Stability against breakup of an exciton on a neutral double donor with hole mass 1 and electron mass 20

Five point charges move in continuous three-dimensional space, with H = Σ pᵢ²/2mᵢ + Σᵢ<ⱼ qᵢqⱼ/rᵢⱼ and ħ = 1. Particles 1 to 5 have charges +2, −1, −1, −1, +1 and masses ∞, 20, 20, 20, 1. E is the bottom of the spectrum. No exclusion principle is imposed, as if identical particles were bosons or all had different internal states. Labels such as 12 name groups of particles. Is there a bound state, and by how much?

All bounds are rounded outwards (lower ones down, upper ones up), with T rounded up. Percentages come from the printed numbers and, except the first trial function's, are rounded down.

By the HVZ theorem the continuum starts at the lowest breakup into two fragments. A trial energy proves binding only against lower bounds on those. A fragment with no attraction counts as 0, and a pair with attraction −g/r and ν = 1/mᵢ + 1/mⱼ has −g²/(2ν). Triples are bounded below by a verified local energy (Barta) or by their pairs, and quadruples by a splitting into triples. Upper bounds come from Gaussians or from their own breakups. Rounded outwards:
12, 13, 14: g = 2, ν = 0.05, energy −40
25, 35, 45: g = 1, ν = 1.05, energy [−0.477, −0.476]
123, 124, 134: [−58.189, −58.074], at least 45% below its pair 12
125, 135, 145: [−40.047, −40.000], not shown to be below its pair 12
235, 245, 345: [−0.538, −0.536], at least 12% below its pair 25
1234: [−63.475, −61.023]
1235, 1245, 1345: [−59.280, −58.074]
2345: [−0.872, −0.536]

The breakups, up to symmetry, are:
fragments | their charges | energy
1234 + 5 | −1, +1 | [−63.475, −61.023]
123 + 45 | 0, 0 | [−58.666, −58.550]
1235 + 4 | +1, −1 | [−59.280, −58.074]
235 + 14 | −1, +1 | [−40.538, −40.536]
125 + 34 | +2, −2 | [−40.047, −40.000]
2345 + 1 | −2, +2 | [−0.872, −0.536]
234 + 15 | −3, +3 | 0
The lowest is 1234 + 5. If the lowest breakup has oppositely charged fragments, their 1/r tail binds them. So it's enough to get below the breakups whose fragments aren't oppositely charged, which lie at or above −58.666 (123 + 45). The fragments 1234 + 5 already do, so the system is bound whatever a trial function gives.

A first trial function is exp(−Σ aᵢⱼrᵢⱼ²), with a₁₂ = a₁₃ = a₁₄ = 190, a₂₅ = a₃₅ = a₄₅ = 0.089 and the rest zero. Its kinetic energy is (3/2)Σaν ≈ (3/2)(3 × 190 × 0.05 + 3 × 0.089 × 1.05) ≈ 43.2. Each ⟨1/r⟩ is √(8/(πΩ)), where Ω is the pair's resistance in a network of conductances aᵢⱼ: Ω₁₂ = Ω₁₃ = Ω₁₄ = 0.005262, Ω₁₅ = 3.747, Ω₂₃ = Ω₂₄ = Ω₃₄ = 0.01052, Ω₂₅ = Ω₃₅ = Ω₄₅ = 3.749. The potential energy is −6 × 22.00 + 2 × 0.8244 + 3 × 15.56 − 3 × 0.8242 ≈ −86.1. The total, about −42.9, is 32% short of −63.475.

Sums of such Gaussians, symmetrized and with every aᵢⱼ locally optimized as a random search adds terms, under a growing cap on their widths, give in ball arithmetic the upper bounds U. Margins are relative, and rounded down.
Gaussians | U | margin below −63.475 | below −61.023 (no proof) | seconds
1 | −54.5 | −14.2% | −10.7% | 0.03
4 | −60.6 | −4.53% | −0.694% | 0.2
12 | −61.3 | −3.43% | 0.453% | 1.1
35 | −61.486 | −3.14% | 0.758% | 3.4
100 | −61.513 | −3.10% | 0.802% | 9.7
300 | −61.516 | −3.09% | 0.807% | 53

The system is bound, as argued above. But U doesn't get below −63.475, so no least binding energy is proved. A separate splitting of H into triples gives E ≥ −66.20, so the binding energy is at most 5.18.

In the last trial state (⟨1/r⟩ is rounded so as to raise the energy, and ⟨r⟩ is uncertified):
pairs | qᵢqⱼ | ⟨1/r⟩ | ⟨r⟩ | ⟨r⟩ of the pair alone
12, 13, 14 | −2 | 27.425 | 0.0643 | 0.0375
15 | +2 | 0.97961 | 1.52 | –
23, 24, 34 | +1 | 14.166 | 0.101 | –
25, 35, 45 | −1 | 0.97883 | 1.52 | 1.58
Its potential energy is thus V ≤ −123.02, and its kinetic energy is found to be T ≤ 406.90/m₂ + 406.90/m₃ + 406.90/m₄ + 0.48251/m₅. For other masses the same state, best dilated, gives E ≤ −V²/(4T). That proves binding if it's below each breakup whose fragments don't have opposite charges, since a 1/r tail binds any that do. For a fragment of three or more, lighter particles keep the lower bound, and ones f times as heavy at worst multiply it by f. For example:
change | T | E ≤ | those breakups ≥ | verdict
m₂ × 0.5 | 81.863 | −46.21 | −58.67 (123 + 45) | undecided
m₂ × 0.9 | 63.779 | −59.32 | −58.67 (123 + 45) | bound
m₂ × 1.1 | 59.668 | −63.40 | −64.49 (123 + 45) | undecided
m₂ × 2 | 51.346 | −73.68 | −116.86 (123 + 45) | undecided